Casimir bounds for spins 1 on a triangular trapezohedron

All 8 sites have spin s = 1. H = Σ J Sᵢ·Sⱼ over 12 bonds:
J = 3 on 1–7, 2–8, 3–7, 4–8, 5–7, 6–8
J = 2 on 1–2, 1–6, 2–3, 3–4, 4–5, 5–6
Bound E₀, the lowest of its 6561 energies, by splitting H into solvable pieces.

Bounds are rounded outwards (lower ones down, upper ones up). Gaps, the slack and its shares come from the printed numbers.

If H is a sum of pieces, E₀ is at least the sum of their lowest eigenvalues. S(A) sums the spins on the sites A, so S(A)² = Σ s(s+1) + 2Σ Sᵢ·Sⱼ. Two such spins of sizes a and b, coupled to c (written a ⊗ b → c), have S(A)·S(B) = [c(c+1) − a(a+1) − b(b+1)]/2. Images are under the 12 symmetries generated by (2 6)(3 5) and (1 2 3 4 5 6)(7 8).

Minimizing each bond, E₀ ≥ −6×2×1×(1 + 1) − 6×3×1×(1 + 1) = −60. That would need S₁·S(2,6,7) = −3×2 = −6, below its minimum −4.

A star is a site with some of its neighbours. A linear program shares the couplings among stars:
  S₁·S(2,6,7) ≥ −1×(3 + 1) = −4; likewise S₂·S(1,3,8), S₃·S(2,4,7), S₄·S(3,5,8), S₅·S(4,6,7) and S₆·S(1,5,8)
  2 S₇·S(1,3,5) ≥ −2×1×(3 + 1) = −8; likewise S₈·S(2,4,6)
Pairs in several pieces get their full J: 2×1 = 2 on 1–2; 2 + 1 = 3 on 1–7 (and pairs equivalent by symmetry). So E₀ ≥ −6×4 − 2×8 = −40. Bicliques such as S(1,3)·S(2,7) gain nothing.

Any state's mean energy bounds E₀ from above. A collinear state with 2, 4, 6, 7 down satisfies every bond and gives −6×3 − 6×2 = −30. In a coupled state Sᵢ acts as gᵢS(A) (projection theorem), with g = 1 at first. Joining A to B adds the energy K times the product S(A)·S(B), where K = Σ J gᵢgⱼ over the bonds between them:
  Align S(1,3,5) to 3: g = 1/3.
  Align S(2,4,6) to 3: g = 1/3.
  S(1,3,5) with S₇, 3 ⊗ 1 → 2: product (6 − 12 − 2)/2 = −4, K = 3×3×(1/3) = 3, energy −12; g scales by (12 − 4)/6 = 4/3 and −1/3.
  S(1,3,5,7) with S₈, 2 ⊗ 1 → 3: product (12 − 6 − 2)/2 = 2, K = 0, energy 0; g scales by (6 + 2)/12 = 2/3 and 1/3.
  S(1,3,5,7,8) with S(2,4,6), 3 ⊗ 3 → 0: product (0 − 12 − 12)/2 = −12, K = 6×2×(8/27)×(1/3) + 3×3×(1/3)×(1/3) = 59/27, energy −236/9.
So E₀ ≤ −12 − 236/9 = −344/9, with S = 0.

method | certified E₀ | relative gap to −38.991
12 bonds | ≥ −60.000 | 54%
+ 32 stars | ≥ −40.000 | 2.6%
+ 6 bicliques | ≥ −40.000 | 2.6%
+ mixtures of S(A)², S(B)², S(A)·S(B) (<0.1 s) | ≥ −40.000 | 2.6%
SDP, ⟨O†O⟩ ≥ 0 for O linear in the spins (6 moments, <0.1 s) | ≥ −60.001 | 54%
SDP, O quadratic (59 moments, 0.1 s) | ≥ −39.134 | 0.37%
collinear | ≤ −30.000 | 23%
coupled | ≤ −38.222 | 2.0%
diagonalization (blocks ≤ 280, <0.1 s) | −38.992 to −38.991 | 0

Uncertified ⟨Sᵢ·Sⱼ⟩, averaged over images, in the ground state (coupled state in brackets): −1.282 (−1.185) on 1–2, −1.312 (−1.333) on 1–7. The last split's slack, −38.991 + 40 = 1.009, divides among its pieces by how far their means in that state (from unrounded correlations) exceed their minima:
piece | mean | minimum | share with images
S₁·S(2,6,7) | −3.8754 | −4 | 74%
2 S₇·S(1,3,5) | −7.87 | −8 | 26%

Diagonalization finds S = 0 for the ground state. It puts other total spins, led by 1, above −37.150, so at least 1.841 higher.